Cutting planes from counting electrons and coupling spins: 9 electrons in 7 orbitals of the radical O=CC[Si]=O with the three bonds at C2 each 24° out of plane

The radical C₂H₃O₂Si (SMILES O=CC[Si]=O, with its heavy atoms numbered from the left), with the three bonds at C2 each 24° out of plane. Bond lengths in Å: O1–C2 1.20; Si–O5 1.51. We keep 9 electrons in 7 localized ROHF/6-31G orbitals of the doublet, and freeze the other 36. Filled in the mean field: 1 = σ(O1–C2), 2 = sp(O1), 3 = π(O1–C2), 4 = p(O1). Half filled: 5 = sp(Si) + p(O5). Empty: 6 = π*(O1–C2), 7 = σ*(O1–C2).

H = Σ h_pq E_pq + ½ Σ (pq|rs)(E_pq E_rs − δ_qr E_ps), where E_pq = a_p†a_q + b_p†b_q, and a and b annihilate up and down electrons. Our bounds are for this finite model, defined by these rounded integrals, with h_pq = h_qp, (pq|rs) = (qp|rs) = (rs|pq) and all others zero. Repulsion integrals under 15 were replaced by their mean field. All energies are in millihartree.
h11 = −5957, h22 = −5451, h33 = −4590, h44 = −5208, h55 = −1835, h66 = −3921, h77 = −3976, h12 = −314, h13 = −30, h14 = 6, h16 = 38, h17 = −824, h23 = −13, h25 = −1, h27 = −55, h34 = 1, h35 = −335, h36 = −882, h37 = −32, h45 = 2, h56 = −401, h57 = −2, h67 = 181
(11|11) = 911, (11|22) = 576, (11|33) = 613, (11|44) = 676, (11|55) = 190, (11|66) = 580, (11|77) = 756, (22|22) = 880, (22|33) = 555, (22|44) = 726, (22|55) = 177, (22|66) = 492, (22|77) = 535, (33|33) = 547, (33|44) = 558, (33|55) = 185, (33|66) = 524, (33|77) = 554, (44|44) = 772, (44|55) = 181, (44|66) = 497, (44|77) = 587, (55|55) = 361, (55|66) = 189, (55|77) = 189, (66|66) = 557, (66|77) = 562, (77|77) = 693
(12|12) = 16, (13|13) = 69, (14|14) = 71, (16|16) = 27, (17|17) = 173, (23|23) = 62, (24|24) = 110, (26|26) = 53, (27|27) = 37, (34|34) = 24, (36|36) = 167, (37|37) = 30, (46|46) = 15, (47|47) = 30, (67|67) = 42
(11|16) = −17, (11|17) = 101, (11|27) = 61, (11|35) = 44, (11|36) = 73, (11|37) = 16, (11|56) = 54, (11|67) = −19, (22|17) = 151, (22|27) = −61, (22|35) = 59, (22|36) = 203, (22|56) = 58, (22|67) = −26, (33|12) = 15, (33|17) = 65, (33|27) = 24, (33|35) = 37, (33|36) = 69, (33|56) = 50, (33|67) = −17, (44|12) = 37, (44|13) = 15, (44|17) = 164, (44|35) = 53, (44|36) = 166, (44|56) = 54, (44|67) = −24, (55|35) = −15, (55|56) = −25, (66|27) = 35, (66|35) = 24, (66|56) = 46, (77|17) = 48, (77|27) = 49, (77|35) = 32, (77|36) = 28, (77|56) = 48
(12|17) = 31, (12|36) = 29, (13|23) = 33, (13|26) = 37, (13|36) = 21, (13|67) = 44, (14|24) = 55, (14|47) = 36, (16|23) = 22, (16|37) = 25, (17|27) = −21, (17|35) = 24, (17|36) = 126, (17|67) = −15, (23|26) = 55, (24|47) = 24, (26|67) = 21, (27|36) = −27, (34|46) = 18, (35|36) = 31

How far can a lower bound on the energy E of the lowest doublet be raised by linear inequalities that can be derived by hand, with no new matrix conditions? The variational 2-RDM (two-electron reduced density matrix) lower bound, or bootstrap, is a semidefinite program. Its unknowns are the one- and two-body moments (expectation values), and it minimizes ⟨H⟩ under conditions that the true state meets. The moments that it finds, the minimizer, need not be those of any state. They can be taken real, and averaged over spin rotations. For an open shell, averaging over rotations makes the program smaller but the bound weaker. We start with the sum rules ⟨N⟩ = 9, ⟨E_pq N⟩ = 9⟨E_pq⟩ and ⟨S²⟩ = ¾, and with ⟨O†O⟩ ≥ 0 for every O that removes two electrons (the P condition), adds two (Q) or moves one (G). At each step we try several further conditions, and keep the cheapest that gains at least half as much as the best.

For orbital 1, say, n1 = E11, m1 = 2 − n1, q1 = n1 − 1, S1 is its spin, and z1, s1 and d1 project on zero, single and double occupation. A configuration lists the number of electrons in each orbital. The upper bound comes from a truncated configuration-interaction (CI) trial state, here multireference CISD (up to two electrons moved from 2222100 or 2202120), at −25625.395. Its main configurations, with their weights rounded down, are 2222100 95.2%, 2202120 2.9%, 1212111 0.80%, 0222102 0.25%, 2202210 0.18%, 2112111 0.12%. We build several such states with the help of full CI, which is affordable here, and pick one with a small error. Full CI also guides the search, by showing how much is left to gain. Numbers are computed in floating point unless they are called proved. Proved bounds are rounded outwards. Unproved energies and gains can be off by 1 in their last digit, as we round them so that they add up. Working uses the printed numbers, an expectation value given without working uses the unrounded moments, and a 0 may be a small number rounded.

Step 1. P, Q and G give −25629.552, which leaves a gap of 4.157. We show a few of the moments, rounded, in units of 10⁻⁴. We mostly pick ones that differ a lot from the trial state's, or that a test below depends on.
moment | meaning | trial state | minimizer
d6 | π*(O1–C2) doubly occupied | 308 | 332
z3 | π(O1–C2) empty | 316 | 347
S1·S5 | spin correlation of σ(O1–C2) and orbital 5 | 0 | 32
S3·S5 | spin correlation of π(O1–C2) and orbital 5 | −1 | 131
S5·S6 | spin correlation of orbital 5 and π*(O1–C2) | 0 | −208
S5·S7 | spin correlation of orbital 5 and σ*(O1–C2) | 0 | 41
E61E73 | electrons from σ(O1–C2) to π*(O1–C2) and from π(O1–C2) to σ*(O1–C2) | 236 | 98
Against the trial state, the minimizer changes the terms of H that move no electrons by +8.13. Among the others, it saves most on moving two electrons from σ(O1–C2) and π(O1–C2) to π*(O1–C2) and σ*(O1–C2) (−2.89), then a pair from σ(O1–C2) to σ*(O1–C2) (−1.86), then an electron from orbital 5 to π*(O1–C2) (−1.73).

To find the numbered tests, we scan thousands of simple inequalities at the minimizer, and pick a few that it breaks, favouring short ones with a large estimated gain.

(1) An odd number of electrons in σ(O1–C2), sp(O1), orbital 5 and σ*(O1–C2) leaves a net spin. With Y = m1 + m2 − q5 − n7 and T = S1 + S2 − S5 + S7, Y + 2Tz is odd, so its square is at least 1, and averaging over rotations gives 3Y² + 4T² ≥ 3.
⟨Y²⟩ = ⟨1 + m1 + m2 + n7 + 2 z1 + 2 z2 − s5 + 2 d7 + 2 m1m2 − 2 m1q5 − 2 m1n7 − 2 m2q5 − 2 m2n7 + 2 q5n7⟩ = 10000 + 168 + 54 + 186 + 2(36) + 2(16) − 9937 + 2(51) + 2(19) − 2(14) − 2(242) − 2(9) − 2(53) + 2(11) = 101
⟨T²⟩ = ⟨¾ s1 + ¾ s2 + ¾ s5 + ¾ s7 + 2 S1·S2 − 2 S1·S5 + 2 S1·S7 − 2 S2·S5 + 2 S2·S7 − 2 S5·S7⟩ = ¾(96) + ¾(22) + ¾(9937) + ¾(84) + 2(−3) − 2(32) + 2(−54) − 2(8) + 2(−11) − 2(41) ≈ 7306
⟨3Y² + 4T² − 3⟩ = 3(101) + 4(7306) − 30000 = −473, which is impossible. The trial state gives 282. Mixing in 473/755 ≈ 63% of the trial state would repair it, so alone it can close at most that much of the gap.

(2) W = 2 S5·S6 + S3·S6 vanishes unless π*(O1–C2) has an unpaired electron. If only orbital 5 has one too, W ≥ −3/2, and if only 3 has, W ≥ −¾. If both have, W is ¾ in the quartet and −¾ ± ½√3 in the doublets. So, rounding down, W ≥ −(13/8) s6.
⟨(13/8) s6 + 2 S5·S6 + S3·S6⟩ = (13/8)(149) + 2(−208) + (−60) ≈ −234, which is impossible. The trial state gives 141. So alone it can close at most 234/375 ≈ 62% of the gap.

(3) The spin of orbital 5 can couple to π(O1–C2) only while that holds one electron, and S3·S5 is −¾ in a singlet and ¼ in a triplet. So S3·S5 ≤ ¼ s3.
⟨¼ s3 − S3·S5⟩ = ¼(115) − 131 ≈ −102, which is impossible. The trial state gives 27.3. So alone it can close at most 102/129.3 ≈ 79% of the gap.

A condition's cost is its number of Lagrange multipliers: one for an equation or inequality, and r(r + 1)/2 for each spin block with r rows, which makes 3724 for P, Q and G. Its gain is the rise in the bound when we add it and solve again.
condition | cost | gain
(1) alone | 1 | 0.118
(2) alone | 1 | 0.110
(3) alone | 1 | 0.109
(3) for every choice of orbitals | 42 | 0.273
(2) for every choice of orbitals | 210 | 0.235
We keep (3) for every choice of orbitals, and the gap falls to 3.884.

Step 2.
moment | meaning | trial state | minimizer
d7 | σ*(O1–C2) doubly occupied | 37 | 49
S1·S5 | spin correlation of σ(O1–C2) and orbital 5 | 0 | 24
S3·S5 | spin correlation of π(O1–C2) and orbital 5 | −1 | 29
S5·S6 | spin correlation of orbital 5 and π*(O1–C2) | 0 | −78
E71E63 | electrons from σ(O1–C2) to σ*(O1–C2) and from π(O1–C2) to π*(O1–C2) | −1636 | −1737

(4) The spin of σ*(O1–C2) can't pair fully with σ(O1–C2) and π*(O1–C2) at once. They have spin j ≤ 1, and its product with a spin ½ is at least −(j + 1)/2. So S7·(S1 + S6) ≥ −s7.
⟨s7 + S1·S7 + S6·S7⟩ = 87 + (−55) + (−43) = −11, which is impossible. The trial state gives 12.8. So alone it can close at most 11/23.8 ≈ 46% of the gap.

(5) An odd number of electrons in orbital 5 leaves a net spin. With Y = q5 and T = 2 S1 − S5 + 2 S7, Y + 2Tz is odd, so 3Y² + 4T² ≥ 3.
⟨Y²⟩ = ⟨1 − s5⟩ = 10000 − 9943 = 57
⟨T²⟩ = ⟨3 s1 + ¾ s5 + 3 s7 − 4 S1·S5 + 8 S1·S7 − 4 S5·S7⟩ = 3(97) + ¾(9943) + 3(87) − 4(24) + 8(−55) − 4(22) ≈ 7385
⟨3Y² + 4T² − 3⟩ = 3(57) + 4(7385) − 30000 = −289, which is impossible. The trial state gives 610. So alone it can close at most 289/899 ≈ 32% of the gap.

condition | cost | gain
(4) alone | 1 | 0.076
(5) alone | 1 | 0.050
(1) alone | 1 | 0.071
(4) and (5) | 2 | 0.127
(4) for every choice of orbitals | 105 | 0.076
(5) for every choice of orbitals | 105 | 0.050
(2) for every choice of orbitals | 210 | 0.044
We keep (4) alone, and the gap falls to 3.808.

Step 3.
moment | meaning | trial state | minimizer
m1n7 | holes in σ(O1–C2) times electrons in σ*(O1–C2) | 202 | 239
S3·S5 | spin correlation of π(O1–C2) and orbital 5 | −1 | 28
S5·S6 | spin correlation of orbital 5 and π*(O1–C2) | 0 | −73
S5·S7 | spin correlation of orbital 5 and σ*(O1–C2) | 0 | 23
E71E63 | electrons from σ(O1–C2) to σ*(O1–C2) and from π(O1–C2) to π*(O1–C2) | −1636 | −1738

(6) An odd number of electrons in σ(O1–C2), orbital 5 and σ*(O1–C2) leaves a net spin. With Y = m1 + q5 − n7 and T = S1 − S5 + S7, Y + 2Tz is odd, so 3Y² + 4T² ≥ 3.
⟨Y²⟩ = ⟨1 + m1 + n7 + 2 z1 − s5 + 2 d7 + 2 m1q5 − 2 m1n7 − 2 q5n7⟩ = 10000 + 165 + 188 + 2(37) − 9942 + 2(47) + 2(21) − 2(239) − 2(22) = 99
⟨T²⟩ = ⟨¾ s1 + ¾ s5 + ¾ s7 − 2 S1·S5 + 2 S1·S7 − 2 S5·S7⟩ = ¾(92) + ¾(9942) + ¾(93) − 2(23) + 2(−55) − 2(23) ≈ 7393
⟨3Y² + 4T² − 3⟩ = 3(99) + 4(7393) − 30000 = −131, which is impossible. The trial state gives 294. So alone it can close at most 131/425 ≈ 31% of the gap.

condition | cost | gain
(6) alone | 1 | 0.043
(1) alone | 1 | 0.083
(5) alone | 1 | 0.051
(6) for every choice of orbitals | 105 | 0.043
We keep (1) alone, and the gap falls to 3.725.

One more scan finds no promising inequality that differs much from the earlier tests, so we stop.

Erdahl's T1 condition is ⟨O†O + OO†⟩ ≥ 0 for any sum O of products of three annihilators. The three-body terms cancel. T2 is like T1, but for products of a creator followed by two annihilators. T2′ extends T2 by letting each of its two squares add its own single annihilators, on any of the same orbitals, to O.
These three additions cost 44, and close 10% of the gap. Leaving out each addition in turn would lose 0.157, 0.088 and 0.083. For comparison, P, Q and G would leave 1.831 with all of T1 at a cost of 6958, or 0.338 with all of T2′ at a cost of 74781. On top of all of T2′, our inequalities would add next to nothing.

For the member of the multiplet with Sz = S, which S₊ annihilates, instead of the average over rotations, P, Q and G alone would cost 10675 and leave an energy gap of 2.773.

For the conditions that we kept, the Lagrange multipliers write H as a constant plus terms with nonnegative expectation values (a sum-of-squares certificate, too long to print). Rounding them and the trial state, checking in exact arithmetic and rounding the result outwards proves −25629.121 ≤ E ≤ −25625.394.
Evaluating the certificate in the trial state shows where the remaining gap is, rounded so as to add up: 0.211 in P, 0.597 in Q, 2.537 in G, 0.082 in (3) for every choice of orbitals, 0.187 in (4) and 0.111 in (1). Full CI gives −25625.588, so 0.193 of the gap is the trial state's own error.